5 to 78 fermions held together by gravity

N identical fermions move in the three-dimensional continuum at zero total momentum, with H = Σpᵢ²/2m + Σv(rᵢⱼ) over all pairs and v(r) = −1/r. Units are ħ = m = 1. They have three spin states. Bound the bottom E of the spectrum when these hold 2 + 2 + 1, 6 + 2 + 2, 5 + 4 + 3 or 35 + 32 + 11 particles.

Bounds are rounded outwards (lower ones down, upper ones up), with each boson energy in the summary rounded up; error margins can move even an exact value by one in its last digit. Gaps come from the printed numbers.

Pairs. At zero total momentum H is the sum over pairs of ap² + v with a = 2/N (Hall–Post), so an even pair is above that operator's lowest even level, and an odd pair above its lowest odd one (0 if there is none). Even pairs outnumber odd ones by at most Σ(column − row) over the Young diagram whose columns are the spin populations.
Stars. H is also half the sum, over each choice of a central particle, of the others moving independently around it in ap² + v with a = 1/(N − 1) (Lévy-Leblond). They must fill its levels by Pauli's rule. Let Fₙ be the sum of the lowest n states; labels such as 1p count the levels within a partial wave. A spin state with n particles then contributes [(N − n)Fₙ + nFₙ₋₁]/2.
Upper bounds come from determinants of oscillator orbitals, the lowest being exp(−r²/2s), filled in the order x, y, z, xx, xy, xz, yy, …. With Q quanta, their internal kinetic energy is (Q + (3/2)(N − 1))/2s, and their potential energy is a sum of Talmi integrals Iₖ, the means of v in the densities r²ᵏ exp(−r²/2s). As v is concave in r², any tangent α + λr² lies above it, and that solvable problem bounds E from the same side (envelope theory).

N = 2 + 2 + 1. At a = 2/5 the even and odd levels are −5/8 and −5/32. The diagram gives 2, so at least 4 of the 10 pairs are odd, and E ≥ 6 × (−5/8) + 4 × (−5/32) ≥ −4.375. At a = 1/4 the lowest states are at or above −1 (1s) and −1/4 (2s), so E ≥ 3 F₂ + 4 F₁ = 3 × (−5/4) + 4 × (−1) ≥ −7.750. The determinant has Q = 2 and ⟨H⟩ = 4/s + (23/4)I₀ + (7/2)I₁ + (3/4)I₂. At s = 1.4, I₀, I₁, … ≈ −0.674336, −0.449557, −0.359646, so ⟨H⟩ ≈ 2.8571 − 5.7206 and E ≤ −2.863. The tangent at r = 3.2 has α ≈ −0.4688 and λ ≈ 0.01526, so E ≤ 10α + 8√(10λ) ≤ −1.562.

N = 6 + 2 + 2. At a = 1/5 the even and odd levels are −5/4 and −5/16. The diagram gives −11, so at least 28 of the 45 pairs are odd, and E ≥ 17 × (−5/4) + 28 × (−5/16) ≥ −30.00. At a = 1/9 the lowest states are at or above −9/4 (1s), −9/16 (2s, 1p ×3) and −1/4 (3s), so E ≥ 2 F₆ + 3 F₅ + 8 F₂ + 2 F₁ = 2 × (−19/4) + 3 × (−9/2) + 8 × (−45/16) + 2 × (−9/4) ≥ −50.00. The determinant has Q = 9 and ⟨H⟩ = 11.25/s + (113/8)I₀ + (199/8)I₁ − (17/8)I₂ + (65/8)I₃. At s = 0.718, I₀, I₁, … ≈ −0.94162, −0.62775, −0.50220, −0.43046, so ⟨H⟩ ≈ 15.669 − 31.346 and E ≤ −15.67. The tangent at r = 2.5 has α ≈ −0.6000 and λ ≈ 0.03200, so E ≤ 45α + 22.5√(20λ) ≤ −8.99.

N = 5 + 4 + 3. At a = 1/6 the even and odd levels are −3/2 and −3/8. The diagram gives −9, so on average at least 37.5 of the 66 pairs are odd, and E ≥ 28.5 × (−3/2) + 37.5 × (−3/8) ≥ −56.82. At a = 1/11 the lowest states are at or above −11/4 (1s) and −11/16 (2s, 1p ×3), so E ≥ 3.5 F₅ + 6.5 F₄ + 6.5 F₃ + 1.5 F₂ = 3.5 × (−11/2) + 6.5 × (−77/16) + 6.5 × (−33/8) + 1.5 × (−55/16) ≥ −82.50. The determinant has Q = 10 and ⟨H⟩ = 13.25/s + (351/16)I₀ + (531/16)I₁ + (93/16)I₂ + (81/16)I₃. At s = 0.451, I₀, I₁, … ≈ −1.188, −0.7921, −0.6337, −0.5431, so ⟨H⟩ ≈ 29.38 − 58.78 and E ≤ −29.40. The tangent at r = 1.93 has α ≈ −0.7772 and λ ≈ 0.06955, so E ≤ 66α + 26.5√(24λ) ≤ −17.05.

N = 35 + 32 + 11. At a = 1/39 the even and odd levels are −39/4 and −39/16. The diagram gives −1092, so on average at least 2047.5 of the 3003 pairs are odd, and E ≥ 955.5 × (−39/4) + 2047.5 × (−39/16) ≥ −14307. At a = 1/77 the lowest states are at or above −77/4 (1s), −77/16 (2s, 1p ×3), −77/36 (3s, 2p ×3, 1d ×5), −77/64 (4s, 3p ×3, 2d ×5, 1f ×7) and −77/100 (5s, 4p ×3, 3d ×5), so E ≥ 21.5 F₃₅ + 17.5 F₃₄ + 23 F₃₂ + 16 F₃₁ + 33.5 F₁₁ + 5.5 F₁₀ = 21.5 × (−1617/20) + 17.5 × (−2002/25) + 23 × (−3927/50) + 16 × (−7777/100) + 33.5 × (−154/3) + 5.5 × (−1771/36) ≥ −8181. The determinant has Q = 216 and ⟨H⟩ ≈ 165.75/s − 1341.835/√s. At s = 0.061, ⟨H⟩ ≈ 2717.2 − 5432.9 and E ≤ −2715. The tangent at r = 0.951 has α ≈ −1.5773 and λ ≈ 0.58134, so E ≤ 3003α + 331.5√(156λ) ≤ −1579.

Summary. The first bound puts every pair in the even level. The gap is between the best lower bound and the upper one, relative to the size of the lower bound.
N | no Pauli rule | parity | stars | upper bound | gap
2 + 2 + 1 | −6.250 | −4.375 | −7.750 | −2.863 | 35% (parity)
6 + 2 + 2 | −56.25 | −30.00 | −50.00 | −15.67 | 48% (parity)
5 + 4 + 3 | −99.00 | −56.82 | −82.50 | −29.40 | 48% (parity)
35 + 32 + 11 | −29280 | −14307 | −8181 | −2715 | 67% (stars)
Subtracting the energy of a Gaussian state of as many bosons proves that antisymmetry costs at least −4.375 + 5.305 = 0.930 for N = 5, −30.00 + 47.74 = 17.74 for N = 10, −56.82 + 84.03 = 27.21 for N = 12 and −8181 + 24852 = 16671 for N = 78.